Local energies of the spin-1 Ising trimerized chain with a field along x

Each cell n ∈ ℤ has spins aₙ, bₙ and cₙ of length 1 (ħ = 1), and

H = Σₙ [aᶻₙbᶻₙ + bᶻₙcᶻₙ + 0.5 cᶻₙaᶻₙ₊₁ − aˣₙ − bˣₙ − cˣₙ].

Bound the ground-state energy per cell, e, by Barta's inequality with Jastrow functions.

Bounds are rounded outwards (lower ones down, upper ones and ⟨H⟩ up). Gaps come from the printed bounds.

No off-diagonal element in the z basis is positive. The ground state is then nonnegative, so for any ψ > 0, e is an average of the local energy Hψ/ψ per cell over configurations, and at least its minimum. For spins of length s and z component m, put ψ = φ Π √binomial(2s, s + m). A step from m to m ± 1 then contributes s ∓ m in place of a square root. A pattern lists the sites in the order a₁, b₁, c₁, a₂, … and repeats. In patterns, +, 0 and − are m = 1, 0 and −1.

For φ = 1 the local energy is −0.5 on +++, −2 on ++0, −3.5 on ++−, −2.5 on +0+, −4.5 on +−+, −4 on +−0 and −5.5 on +−+−+−, and a search of all patterns finds nothing lower than −5.5.

For φ = Πₙ u^((aᶻₙ)² + (bᶻₙ)² + (cᶻₙ)²), lowering aᶻₙ multiplies φ by u^(−2aᶻₙ + 1); lowering bᶻₙ, by u^(−2bᶻₙ + 1); lowering cᶻₙ, by u^(−2cᶻₙ + 1) (with the values before the move).

pattern | local energy | at u = 3/2
+++ | 2.5 − 3u⁻¹ | 0.5000
++0 | 1 − 2u⁻¹ − u | −1.8333
++− | −0.5 − 3u⁻¹ | −2.5000
+0+ | 0.5 − 2u⁻¹ − u | −2.3333
+−0 | −1 − 2u⁻¹ − u | −3.8333
000 | −3u | −4.5000
+−+−+− | −2.5 − 3u⁻¹ | −4.5000

Each piece of the local energy depends on at most two consecutive spins, so a configuration is a path through overlapping words, and the lowest is a cycle. The table shows a few, including the lowest from a search of them all, the pattern 000, so e ≥ −4.5.

For φ = Πₙ u^((aᶻₙ)² + (cᶻₙ)²) v^(aᶻₙbᶻₙ + bᶻₙcᶻₙ) w^((bᶻₙ)²) t^(cᶻₙaᶻₙ₊₁), lowering aᶻₙ multiplies φ by u^(−2aᶻₙ + 1) v^(−bᶻₙ) t^(−cᶻₙ₋₁); lowering bᶻₙ, by v^(−aᶻₙ − cᶻₙ) w^(−2bᶻₙ + 1); lowering cᶻₙ, by u^(−2cᶻₙ + 1) v^(−bᶻₙ) t^(−aᶻₙ₊₁).

pattern | local energy | at u = 7/6, v = 2/3, w = 5/4, t = 5/7
+++ | 2.5 − 2u⁻¹v⁻¹t⁻¹ − v⁻²w⁻¹ | −2.9000
++0 | 1 − u⁻¹v⁻¹ − v⁻¹w⁻¹ − 0.5(uv⁻¹t⁻¹ + uvt) | −2.9885
++− | −0.5 − u⁻¹v⁻¹t − u⁻¹vt − w⁻¹ | −2.6265
+0+ | 0.5 − 2u⁻¹t⁻¹ − 0.5(v⁻²w + v²w) | −3.5840
000 | −w − 2u | −3.5833
+−+0+0 | −1 − u⁻¹v − 0.5(w⁻¹ + v²w⁻¹ + uv⁻¹t⁻¹ + uvt) | −3.6520
+−+−+− | −2.5 − 2u⁻¹vt − v²w⁻¹ | −3.6719
0−0−0− | −u⁻¹ − 0.25(v⁻²w + v²w) − 0.5(w⁻¹ + uv⁻¹t⁻¹ + uvt) | −3.6019

With words of three spins, the search finds no cycle below the pattern +−+−+−, so e ≥ −3.6719.

A matrix-product state of bond dimension 32 gives e ≤ −3.444. Each row below optimizes one factor for every product of z components of its type and of even degree. Distances count places in the order above. The factors printed above were simplified, so a row of the same type can do better. A gap is the distance to −3.444 as a fraction of |e| ≈ 3.444.

products | factors | e ≥ | gap | some lowest patterns | ⟨H⟩ in ψ | time
one site | 3 | −4.5 | 31% | 000, +−+−+− | −2.769 | 0.01 s
pairs, distance ≤ 1 | 6 | −3.642 | 5.7% | 000, +−+0+0, +−+−+− | −3.353 | 0.01 s
pairs, distance ≤ 2 | 9 | −3.588 | 4.2% | 000, +0+−0−, +−+−+− | −3.377 | 0.03 s
pairs, distance ≤ 3 | 12 | −3.572 | 3.7% | +−+−+−, +0+−+0+−+0+−, +−00+−−+00−+ | −3.384 | 0.06 s
pairs, distance ≤ 4 | 15 | −3.563 | 3.5% | +−0, 0+−, −+− | not computed | 0.9 s
degree ≤ 4, distance ≤ 1 | 9 | −3.625 | 5.3% | +++, +0+, 000 | −3.369 | 0.03 s
degree ≤ 4, distance ≤ 2 | 24 | −3.518 | 2.1% | 000, +++−−−, ++−−−+ | −3.409 | 0.4 s

So local energies and that state give −3.518 ≤ e ≤ −3.444. The lower bound comes from the optimized factors of the row “degree ≤ 4, distance ≤ 2”, by a separate certificate that is not printed. For comparison, locally translation-invariant density matrices on four spins give e ≥ −3.489 (0.09 s), a gap of 0.045, which is 1.6 times narrower than the 0.074 of local energies. Altogether, with those density matrices, −3.489 ≤ e ≤ −3.444.